Is the CCSD density matrix that of any state? Sulfur dichloride (SCl₂) with S–Cl at 3.5 Å, (6e, 5o)

The model geometry is C2v, with these bond lengths in Å: each S–Cl 2.04. Angle: Cl1–S–Cl2 104°. From there S–Cl1 and S–Cl2 are set to 3.5 Å, the pieces moving rigidly. H is the Coulomb Hamiltonian of 6 electrons in the 5 natural orbitals of a ¹A₁ CASSCF/cc-pVDZ solution, with 22 inner orbitals (10 a₁, 2 a₂, 3 b₁, 7 b₂) kept full. This finite model is defined by its integrals in double precision, and its lower bounds say nothing about the continuum.

Orbitals (C2v labels; main atomic weights):
1 (b₁): S 3pπ
2 (b₂): σ(S–Cl); Cl 3p 52%, S 3p 48%
3 (a₁): σ(S–Cl); Cl 3p 51%, S 3p 49%
4 (a₁): σ*(S–Cl); S 3p 51%, Cl 3p 49%
5 (b₂): σ*(S–Cl); S 3p 52%, Cl 3p 48%

The determinant Φ with occupations |22200⟩ lies at −1316.1602 hartree. E is H's lowest singlet eigenvalue, in millihartree (mEh) from there, and −E will be called the correlation energy. Which positivity conditions do the CCSD moments break, and does that take the CCSD energy below E?

Energy bounds are rounded outwards (lower ones down, upper ones up), and the Hartree–Fock, MP2, CCSD and CCSD(T) energies towards E. The bounds' gaps, and the percentages that follow, come from the printed numbers.

⟨H⟩ is linear in the one- and two-electron density matrices (the moments), so its minimum under conditions that every state obeys is a lower bound, here certified in interval arithmetic. The minimizing moments are called the optimum. With annihilators a, occupations n = a†a and their total N, ⟨B†B⟩ ≥ 0 for any linear combination B of monomials aa (D), a†a† (Q) or a†a (G). For aaa (T1) or a†aa (T2), the three-electron terms cancel in ⟨B†B + BB†⟩ ≥ 0. The moments are spin-invariant, and obey the sum rules ⟨X(N − 6)⟩ = ⟨XS_z⟩ = 0 for X = 1 or a†a.

Full CI (18 ¹A₁ functions) gives a state Ψ with the leading weights |22200⟩ 0.341, |21111⟩ 0.230, |22020⟩ 0.170, |20202⟩ 0.148, |20022⟩ 0.107, |22002⟩ 0.0015. Ψ proves E ≤ −269.999 and is numerically exact, so a lower bound's gap to that is its own slack. MP2, CCSD (iterated from the CISD amplitudes) and CCSD(T) are floating-point values for the same H, on the restricted Hartree–Fock solution that Φ relaxes to. Its HOMO–LUMO gap is 0.15 hartree. In mEh from Φ, it lies at −5.300, MP2 at −133.956, CCSD at −261.305 and CCSD(T) at −282.016.

The CCSD moments are symmetrized matrix elements between its left (Λ) and right states. They obey the sum rules and give its energy, but since the two states differ, squares need not be positive. Like the optima, they are uncertified. In this selection, n with no arrow counts both spins, and S is an orbital's spin.
rounded mean of | Ψ | CCSD | DQG+T1+T2 | DQG
n₁ | 1.999 | 1.999 | 1.999 | 1.992
n₂ | 1.256 | 1.220 | 1.255 | 1.292
n₃ | 1.212 | 1.316 | 1.215 | 1.259
n₄ | 0.788 | 0.795 | 0.786 | 0.745
n₅ | 0.745 | 0.669 | 0.746 | 0.712
a†₄↑a†₄↓a₃↓a₃↑ | −0.367 | −0.223 | −0.366 | −0.364
a†₅↑a†₅↓a₂↓a₂↑ | −0.360 | −0.207 | −0.359 | −0.357
a†₅↑a†₅↓a₃↓a₃↑ | −0.035 | −0.252 | −0.036 | −0.124
S₂·S₃ | −0.132 | −0.300 | −0.134 | −0.164
S₂·S₄ | −0.096 | 0.005 | −0.096 | −0.056

An eigenvalue is the least value of a condition's mean square over B with coefficients of norm 1. For the CCSD moments:
condition | eigenvalue | its operator B
D | −0.035 | 0.47 a₄↓a₄↑ − 0.43 a₅↓a₂↑ + 0.43 a₅↑a₂↓ + 0.35 a₄↓a₃↑ − 0.35 a₄↑a₃↓ + …
Q | −0.035 | 0.53 a†₃↑a†₃↓ + 0.49 a†₄↑a†₄↓ + 0.34 a†₃↑a†₄↓ − 0.34 a†₃↓a†₄↑ + 0.29 a†₂↑a†₂↓ + …
G | −0.059 | 0.59 a†₃↑a₅↑ + 0.59 a†₃↓a₅↓ − 0.30 a†₄↑a₂↑ − 0.30 a†₄↓a₂↓ + 0.13 a†₄↑a₅↑ + …
T1 | −0.12 | 0.66 a₅↑a₄↓a₄↑ + 0.38 a₄↓a₄↑a₂↑ − 0.36 a₅↑a₄↑a₃↓ + 0.27 a₃↓a₃↑a₂↑ − 0.27 a₄↑a₃↑a₂↓ + …
T2 | −0.22 | 0.35 a†₃↓a₅↓a₄↑ + 0.29 n₄↑a₂↑ − 0.29 n₃↓a₂↑ + 0.28 n₅↑a₂↑ + 0.24 n₅↓a₂↑ + …

CCSD violates D, for example on orbitals 2, 3 [σ(S–Cl)] and 4, 5 [σ*(S–Cl)]. Take B₁ = a₄↑a₃↑ and B₂ = a₅↑a₂↑.
rounded mean of | Ψ | CCSD
B₁†B₁ = n₃↑n₄↑ | 0.078 | 0.233
B₂†B₂ = n₂↑n₅↑ | 0.078 | 0.177
B₁†B₂ = a†₃↑a†₄↑a₅↑a₂↑ | 0.021 | 0.219
In the last column the cross term's size exceeds the Cauchy–Schwarz limit √(0.233×0.177) = 0.203. For B = B₁ − B₂, ⟨B†B⟩ = 0.233 + 0.177 − 2×0.219 = −0.028, against 0.114 in Ψ.

CCSD violates Q, for example on orbitals 3 [σ(S–Cl)] and 4, 5 [σ*(S–Cl)]. Take B₁ = a†₅↑a†₅↓, B₂ = a†₄↑a†₄↓ and B₃ = a†₃↑a†₃↓.
rounded mean of | Ψ | CCSD
B₁†B₁ = (1−n₅↑)(1−n₅↓) = 1 − n₅↑ − n₅↓ + n₅↑n₅↓ | 0.512 | 0.474
B₂†B₂ = (1−n₄↑)(1−n₄↓) = 1 − n₄↑ − n₄↓ + n₄↑n₄↓ | 0.491 | 0.403
B₃†B₃ = (1−n₃↑)(1−n₃↓) = 1 − n₃↑ − n₃↓ + n₃↑n₃↓ | 0.279 | 0.142
B₁†B₂ = a₅↓a₅↑a†₄↑a†₄↓ = a†₄↑a†₄↓a₅↓a₅↑ | 0.031 | 0.173
B₁†B₃ = a₅↓a₅↑a†₃↑a†₃↓ = a†₃↑a†₃↓a₅↓a₅↑ | −0.035 | −0.252
B₂†B₃ = a₄↓a₄↑a†₃↑a†₃↓ = a†₃↑a†₃↓a₄↓a₄↑ | −0.367 | −0.223
For B = B₁ + B₂ + 3B₃, the last column gives ⟨B†B⟩ = 0.474 + 0.403 + 9×0.142 + 2×0.173 − 6×0.252 − 6×0.223 = −0.349, against 1.164 in Ψ.

CCSD violates G, for example on orbitals 2, 3 [σ(S–Cl)] and 4, 5 [σ*(S–Cl)]. Take B₁ = a†₂↑a₄↑ and B₂ = a†₃↑a₅↑.
rounded mean of | Ψ | CCSD
B₁†B₁ = (1−n₂↑)n₄↑ = n₄↑ − n₂↑n₄↑ | 0.198 | 0.227
B₂†B₂ = (1−n₃↑)n₅↑ = n₅↑ − n₃↑n₅↑ | 0.198 | 0.171
B₁†B₂ = a†₄↑a₂↑a†₃↑a₅↑ = −a†₃↑a†₄↑a₅↑a₂↑ | −0.021 | −0.219
In the last column the cross term's size exceeds the Cauchy–Schwarz limit √(0.227×0.171) = 0.197. For B = B₁ + B₂, ⟨B†B⟩ = 0.227 + 0.171 − 2×0.219 = −0.040, against 0.354 in Ψ.

CCSD violates T1, for example on orbitals 2, 3 [σ(S–Cl)] and 4, 5 [σ*(S–Cl)]. Take B₁ = a₅↑a₄↓a₄↑ and B₂ = a₄↑a₃↑a₂↓ (braces are anticommutators).
rounded mean of | Ψ | CCSD
{B₁†, B₁} = n₄↑n₄↓n₅↑ + (1−n₄↑)(1−n₄↓)(1−n₅↑) = 1 − n₄↑ − n₄↓ − n₅↑ + n₄↑n₄↓ + n₄↑n₅↑ + n₄↓n₅↑ | 0.448 | 0.256
{B₂†, B₂} = n₂↓n₃↑n₄↑ + (1−n₂↓)(1−n₃↑)(1−n₄↑) | 0.152 | 0.197
{B₁†, B₂} = [n₄↑ + (1−n₄↑)]a†₄↓a†₅↑a₃↑a₂↓ = a†₄↓a†₅↑a₃↑a₂↓ | 0.251 | 0.272
In the last column the cross term's size exceeds the Cauchy–Schwarz limit √(0.256×0.197) = 0.225. For B = B₁ − B₂, ⟨B†B + BB†⟩ = 0.256 + 0.197 − 2×0.272 = −0.091, against 0.098 in Ψ.

CCSD violates T2, for example on orbitals 2, 3 [σ(S–Cl)] and 4, 5 [σ*(S–Cl)]. Take B₁ = a†₅↑a₃↑a₂↑ and B₂ = a†₂↓a₄↓a₂↑.
rounded mean of | Ψ | CCSD
{B₁†, B₁} = n₂↑n₃↑(1−n₅↑) + (1−n₂↑)(1−n₃↑)n₅↑ = n₅↑ + n₂↑n₃↑ − n₂↑n₅↑ − n₃↑n₅↑ | 0.475 | 0.256
{B₂†, B₂} = n₂↑(1−n₂↓)n₄↓ + (1−n₂↑)n₂↓(1−n₄↓) | 0.179 | 0.188
{B₁†, B₂} = [n₂↑ + (1−n₂↑)]a†₂↓a†₃↑a₅↑a₄↓ = a†₂↓a†₃↑a₅↑a₄↓ | 0.251 | 0.272
In the last column the cross term's size exceeds the Cauchy–Schwarz limit √(0.256×0.188) = 0.219. For B = B₁ − B₂, ⟨B†B + BB†⟩ = 0.256 + 0.188 − 2×0.272 = −0.100, against 0.152 in Ψ.

The lower bounds L are:
conditions | L | gap over −E | seconds
DQ | −477.100 | 77% | 0.05
DQG | −272.423 | 0.90% | 0.1
DQG+T1 | −270.291 | 0.11% | 0.1
DQG+T1+T2 | −270.037 | 0.014% | 0.3
Each comes with an identity ⟨H⟩ − L = a sum of squares, which holds for any moments that obey the sum rules. Split by condition, the certificates found give, in mEh:
certificate | moments | D | Q | G | T1 | T2 | rounding | ⟨H⟩ − L
DQ | Ψ | 27.059 | 180.042 | – | – | – | 0.000 | 207.101
DQ | CCSD | 31.756 | 184.040 | – | – | – | −0.001 | 215.795
DQG | Ψ | 0.011 | 0.519 | 1.894 | – | – | 0.000 | 2.424
DQG | CCSD | −0.286 | 2.096 | 9.308 | – | – | 0.000 | 11.118
DQG+T1 | Ψ | 0.000 | 0.069 | 0.052 | 0.170 | – | 0.001 | 0.292
DQG+T1 | CCSD | 0.000 | −0.603 | −1.819 | 11.409 | – | −0.001 | 8.986
DQG+T1+T2 | Ψ | 0.000 | 0.005 | 0.003 | 0.004 | 0.025 | 0.001 | 0.038
DQG+T1+T2 | CCSD | 0.000 | −3.426 | 0.061 | 0.460 | 11.636 | 0.001 | 8.732

CCSD is at least 8.694 mEh above E (about 3.2% of −E), although no state has its moments. DQG already shows that CCSD(T) is below E, and DQG+T1+T2 puts it at least 11.979 mEh below (about 4.4% of −E). MP2 is at least 136.043 mEh above E (about 50% of −E).